Certifying the spin gap of a 12-site piece of the square lattice in the Hubbard model

The sites, with one orbital each, lie on a square grid:

 1   2   3   4   5
 6   7       8   9
    10  11  12

The 14 nearest-neighbour bonds are 1–2–3–4–5, 6–7, 8–9, 10–11–12, 1–6, 2–7, 4–8, 5–9, 7–10 and 8–12. The Hamiltonian is H = −Σ tᵢⱼhᵢⱼ + U Σ nᵢ↑nᵢ↓, where hᵢⱼ = Σσ (c†ᵢσ cⱼσ + h.c.) hops along a bond. The hopping tᵢⱼ is 0.5 on 1–2 and 4–5, and 1 on the other bonds, with U = 2.

For six electrons in this finite lattice model, E(S) is the lowest energy with total spin S. Which spin lies lowest, and by how much?

Bounds are rounded outwards (lower ones down, upper ones up). Gaps and percentages come from the rounded numbers.

The one-electron levels are ±2.270, ±1.965, ±1.467, ±0.973, ±0.623 and 0 (twice), so six free electrons close a shell below a gap of 0.494. Site by site, the frontier orbitals are (0.14, 0.28, 0.38, 0.28, 0.14, 0.07, −0.04, −0.04, 0.07, −0.41, −0.56, −0.41) at −1.467 and (0.32, −0.24, −0.49, −0.24, 0.32, 0.43, 0.10, 0.10, 0.43, −0.09, −0.19, −0.09) at −0.973.

S | multiplets | free electrons | E(S) ≤ (Lanczos vector)
0 | 15,730 | −11.40 | −10.169
1 | 23,166 | −10.91 | −9.888
2 | 8,580 | −9.57 | −8.937
3 | 924 | −7.30 | −7.298

The trial states suggest Δ = E(1) − E(0) ≈ 0.281, but a positive lower bound on Δ needs a lower bound on E(1) above −10.169. We minimize ⟨H⟩ over moments for which ⟨A†B⟩ is a positive semidefinite matrix, and verify the dual solution in interval arithmetic. The sector enters as ⟨A†Z⟩ = 0 for Z = Σnᵢ − 6 and the total Sᶻ − S and S⁺, which annihilate a multiplet's top state. Moments are averaged over the symmetry (1↔5, 2↔4, 6↔9, 7↔8, 10↔12). Rung 0 draws A and B from 1, cᵢσ, nᵢ, nᵢ↑nᵢ↓, cᵢ↑cᵢ↓ and the spins Sᵢ, and each later rung adds a family, all together with adjoints, spin-rotated images and i ↔ j.

rung | added | moments | seconds | E(0) ≥ | E(1) ≥ | Δ ≥ | Δ ≤
0 | – | 261 and 474 | 0.2 | −11.403 | −10.910 | −0.741 | 1.515
1 | nᵢ↓cᵢ↑ on the 12 sites | 364 and 680 | 0.4 | −10.567 | −10.225 | −0.056 | 0.679
2 | Sᶻᵢcⱼ↑ + S⁻ᵢcⱼ↓ on the 14 bonds | 824 and 1629 | 2.4 | −10.306 | −10.026 | 0.143 | 0.418
3 | Sᶻᵢcₖ↑ + S⁻ᵢcₖ↓ on the 16 pairs i, k two bonds apart | 1716 and 3569 | 25 | −10.253 | −9.982 | 0.187 | 0.365

Rung 2 is the first to prove Δ > 0, and the last bracket is 63% as wide as the expected gap. For the other spins, rung 0 without the condition on S⁺ gives E(S) ≥ −9.568 for all S ≥ 2. So the ground state is a singlet, and these bounds put every other spin at least 0.187 higher. The differences of each rung's two lower bounds, 0.342, 0.280 and 0.271 from rung 1 on, are only estimates. At rung 2, a rotation-invariant mixture with only ⟨S²⟩ ≥ 2 has 824 moments and gives E(1) ≥ −10.306, a loss of 0.280. Keeping Sᶻ = 1 but dropping the condition on S⁺ gives −10.026, with no loss at these digits.

Some uncertified moments at rung 3, beside the symmetry-averaged trial states', are:

moment | S = 0, optimum | S = 0, trial | S = 1, optimum | S = 1, trial
⟨Sᶻ₁⟩ | 0.000 | 0.000 | 0.075 | 0.071
⟨Sᶻ₂⟩ | 0.000 | 0.000 | 0.066 | 0.066
⟨Sᶻ₃⟩ | 0.000 | 0.000 | 0.197 | 0.221
⟨Sᶻ₆⟩ | 0.000 | 0.000 | 0.095 | 0.093
⟨Sᶻ₇⟩ | 0.000 | 0.000 | −0.003 | −0.018
⟨Sᶻ₁₀⟩ | 0.000 | 0.000 | 0.084 | 0.084
⟨Sᶻ₁₁⟩ | 0.000 | 0.000 | 0.169 | 0.189
⟨h₁₂⟩ | 0.709 | 0.740 | 0.498 | 0.492
⟨h₁₆⟩ | 0.714 | 0.697 | 0.863 | 0.876
⟨h₂₃⟩ | 0.807 | 0.782 | 0.816 | 0.809
⟨h₂₇⟩ | 0.831 | 0.843 | 0.856 | 0.875
⟨h₆₇⟩ | 0.950 | 0.949 | 0.946 | 0.980
⟨h₇,₁₀⟩ | 0.805 | 0.797 | 0.785 | 0.771
⟨h₁₀,₁₁⟩ | 1.045 | 1.090 | 0.788 | 0.763
electrons per orbital at −1.965 | 1.919 | 1.938 | 1.887 | 1.943
electrons per orbital at −1.467 | 1.814 | 1.913 | 1.064 | 0.997
electrons per orbital at −0.973 | 0.164 | 0.058 | 0.930 | 0.991
electrons per orbital at −0.623 | 0.068 | 0.046 | 0.093 | 0.032

For other values of U the first rungs give these lower bounds on Δ.

U | E(0) ≤ | E(1) ≤ | difference | rung 1 | rung 2
−8 | −26.878 | −21.882 | 4.996 | 3.073 | 3.496
−2 | −13.618 | −12.658 | 0.960 | 0.395 | 0.607
1 | −10.690 | −10.325 | 0.365 | 0.245 | 0.316
4 | −9.506 | −9.315 | 0.191 | −0.538 | −0.104
8 | −8.893 | −8.762 | 0.131 | −1.030 | −0.339
16 | −8.476 | −8.372 | 0.104 | −1.371 | −0.499